Does a stack of four dielectric layers reflect at every angle up to 45°?

An infinite stack of period 1 has thicknesses d = 0.1, 0.3, 0.5 and 0.1 and permittivities ε = 4, 10, 12.5 and 20. Let ν be the period over the vacuum wavelength, and λ = (2πν)². Light that has angle θ in vacuum obeys −(p u′)′ = λ w u, with p = 1 and w = ε − sin²θ for TE waves, or p = 1/ε and w = 1 − sin²θ/ε for TM waves. The first gap runs from ν₁ to ν₂. Is any frequency in it for both polarizations and all θ ≤ 45°?

Bounds are rounded outwards (lower ones down, upper ones up). Percentages come from the printed numbers.

As θ grows w falls, so by min–max every edge rises, and only ν₂ at 0° and ν₁ at 45° matter. At 0° the two polarizations have the same bands, so start there with TE. The edges are the two lowest antiperiodic eigenvalues λⱼ = 1/xⱼ, and by Hadamard's theorem the period's transfer matrix has (2 + tr T)/4 = Π(1 − λxⱼ). A layer with r = d/p, m = wd and φ² = λrm multiplies (u, pu′) by [[cos φ, r sin φ/φ], [−λm sin φ/φ, cos φ]]. The running product T is a power series with exact rational coefficients, shown here cut short and rounded:

through layer | r | m | T₁₁ | T₁₂ | T₂₁ | T₂₂
1 | 0.1 | 0.4 | 1 − 0.02λ + 6.6667×10⁻⁵λ² | 0.1 − 0.00066667λ | −0.4λ + 0.0026667λ² | 1 − 0.02λ + 6.6667×10⁻⁵λ²
2 | 0.3 | 3 | 1 − 0.59λ + 0.061617λ² | 0.4 − 0.096667λ | −3.4λ + 0.69267λ² | 1 − 0.77λ + 0.089817λ²
3 | 0.5 | 6.25 | 1 − 3.8525λ + 2.6221λ² | 0.9 − 1.3671λ | −9.65λ + 12.948λ² | 1 − 4.8325λ + 3.6061λ²
4 | 0.1 | 2 | 1 − 4.9175λ + 4.3360λ² | 1 − 1.9437λ | −11.65λ + 21.685λ² | 1 − 6.7325λ + 6.8852λ²

The full, unrounded product has
(2 + tr T)/4 ≈ 1 − 2.9125 λ + 2.805297 λ² − 1.074956 λ³ + 0.2197528 λ⁴ − 0.02786562 λ⁵ + …

The xⱼ are the Green's operator's eigenvalues, all positive, and Newton's identities give its traces sₙ = Σ xⱼⁿ:
s₁ = Σr Σm/4 = 1×11.65/4 = 2.9125
s₂ ≈ 2.9125 s₁ − 2.805297 × 2 ≈ 2.872062
s₃ ≈ 2.9125 s₂ − 2.805297 s₁ + 1.074956 × 3 ≈ 3.419321
s₄ ≈ 2.9125 s₃ − 2.805297 s₂ + 1.074956 s₁ − 0.2197528 × 4 ≈ 4.153584
s₅ ≈ 2.9125 s₄ − 2.805297 s₃ + 1.074956 s₂ − 0.2197528 s₁ + 0.02786562 × 5 ≈ 5.091741

Since x₁ ≤ s₁, ν₁ ≥ 0.0932 (Lyapunov, Krein). The ratio sₙ/sₙ₋₁ bounds x₁ from below, being a weighted mean of the xⱼ. Likewise the roots of (s₃ − xs₂)(s₅ − xs₄) = (s₄ − xs₃)² are Ritz values, and bound x₁ and x₂ from below. From these s₂ to s₅, x² − 1.77344x + 0.665153 ≈ 0, so x₁ ≥ 1.2347 and x₂ ≥ 0.538. Each leaves less of s₅ for the other: x₁⁵ + x₂⁵ ≤ s₅, with x₂ ≤ x₁, gives x₁ ≤ 1.3823 and x₂ ≤ 1.18. The exact traces confirm all four. Without rounding, in terms of ν = 1/(2π√x), and ending at other traces, against a true gap of about 0.01410 (uncertified, from the roots of 2 + tr T):

last trace | ν₁ | ν₂ | share of the gap proved
1 | ≥ 0.0932 | ≥ 0.131 | none
2 | [0.122, 0.161] | ≥ 0.145 | none
3 | [0.129, 0.146] | ≥ 0.145 | none
4 | [0.133, 0.145] | [0.146, 0.472] | 7.09%
5 | [0.1353, 0.1433] | [0.146, 0.217] | 19.1%
6 | [0.1382, 0.1412] | [0.149, 0.162] | 55.3%
7 | [0.13950, 0.13992] | [0.1529, 0.1547] | 92.1%
8 | [0.139679, 0.139724] | [0.15367, 0.15391] | 98.9%
9 | [0.1396973, 0.1397020] | [0.153783, 0.153812] | 99.9%

For TM at 45°:

through layer | r | m | T₁₁ | T₁₂ | T₂₁ | T₂₂
1 | 0.4 | 0.0875 | 1 − 0.0175λ + 5.1042×10⁻⁵λ² | 0.4 − 0.0023333λ | −0.0875λ + 0.00051042λ² | 1 − 0.0175λ + 5.1042×10⁻⁵λ²
2 | 3 | 0.285 | 1 − 0.7075λ + 0.076929λ² | 3.4 − 0.65333λ | −0.3725λ + 0.083517λ² | 1 − 0.559λ + 0.054902λ²
3 | 6.25 | 0.48 | 1 − 4.5356λ + 3.1992λ² | 9.65 − 12.372λ | −0.8525λ + 1.2219λ² | 1 − 3.691λ + 2.3980λ²
4 | 2 | 0.0975 | 1 − 6.3381λ + 6.1422λ² | 11.65 − 20.760λ | −0.95λ + 1.7504λ² | 1 − 4.7294λ + 3.9963λ²

The full, unrounded product has
(2 + tr T)/4 ≈ 1 − 2.766875 λ + 2.534622 λ² − 0.9243963 λ³ + 0.1799767 λ⁴ − 0.02174613 λ⁵ + …

s₁ = Σr Σm/4 = 11.65×0.95/4 = 2.766875
s₂ ≈ 2.766875 s₁ − 2.534622 × 2 ≈ 2.586353
s₃ ≈ 2.766875 s₂ − 2.534622 s₁ + 0.9243963 × 3 ≈ 2.916322
s₄ ≈ 2.766875 s₃ − 2.534622 s₂ + 0.9243963 s₁ − 0.1799767 × 4 ≈ 3.351453
s₅ ≈ 2.766875 s₄ − 2.534622 s₃ + 0.9243963 s₂ − 0.1799767 s₁ + 0.02174613 × 5 ≈ 3.882850

From these s₂ to s₅, x² − 1.64619x + 0.560392 ≈ 0, so x₁ ≥ 1.1652 and x₂ ≥ 0.480. Then x₁ ≤ 1.3100 and x₂ ≤ 1.12. The exact traces confirm all four. Without rounding, in terms of ν = 1/(2π√x), and ending at other traces, against a true gap of about 0.0133746:

last trace | ν₁ | ν₂ | share of the gap proved
1 | ≥ 0.0956 | ≥ 0.135 | none
2 | [0.125, 0.165] | ≥ 0.149 | none
3 | [0.133, 0.150] | ≥ 0.149 | none
4 | [0.136, 0.149] | [0.150, 0.497] | 7.48%
5 | [0.1390, 0.1475] | [0.150, 0.230] | 18.7%
6 | [0.1420, 0.1456] | [0.153, 0.166] | 55.3%
7 | [0.14359, 0.14411] | [0.1562, 0.1582] | 90.4%
8 | [0.143807, 0.143863] | [0.15707, 0.15733] | 98.7%
9 | [0.1438304, 0.1438362] | [0.157191, 0.157223] | 99.9%

So ν₁ at 45° lies in [0.1438304, 0.1438362] for TM, and nine traces likewise put it in [0.14250, 0.14251] for TE, against [0.153783, 0.153812] for ν₂ at 0°. Hence 0.1438362 < ν < 0.153783 is in the gap throughout, which is 71% of the gap proved at 0°.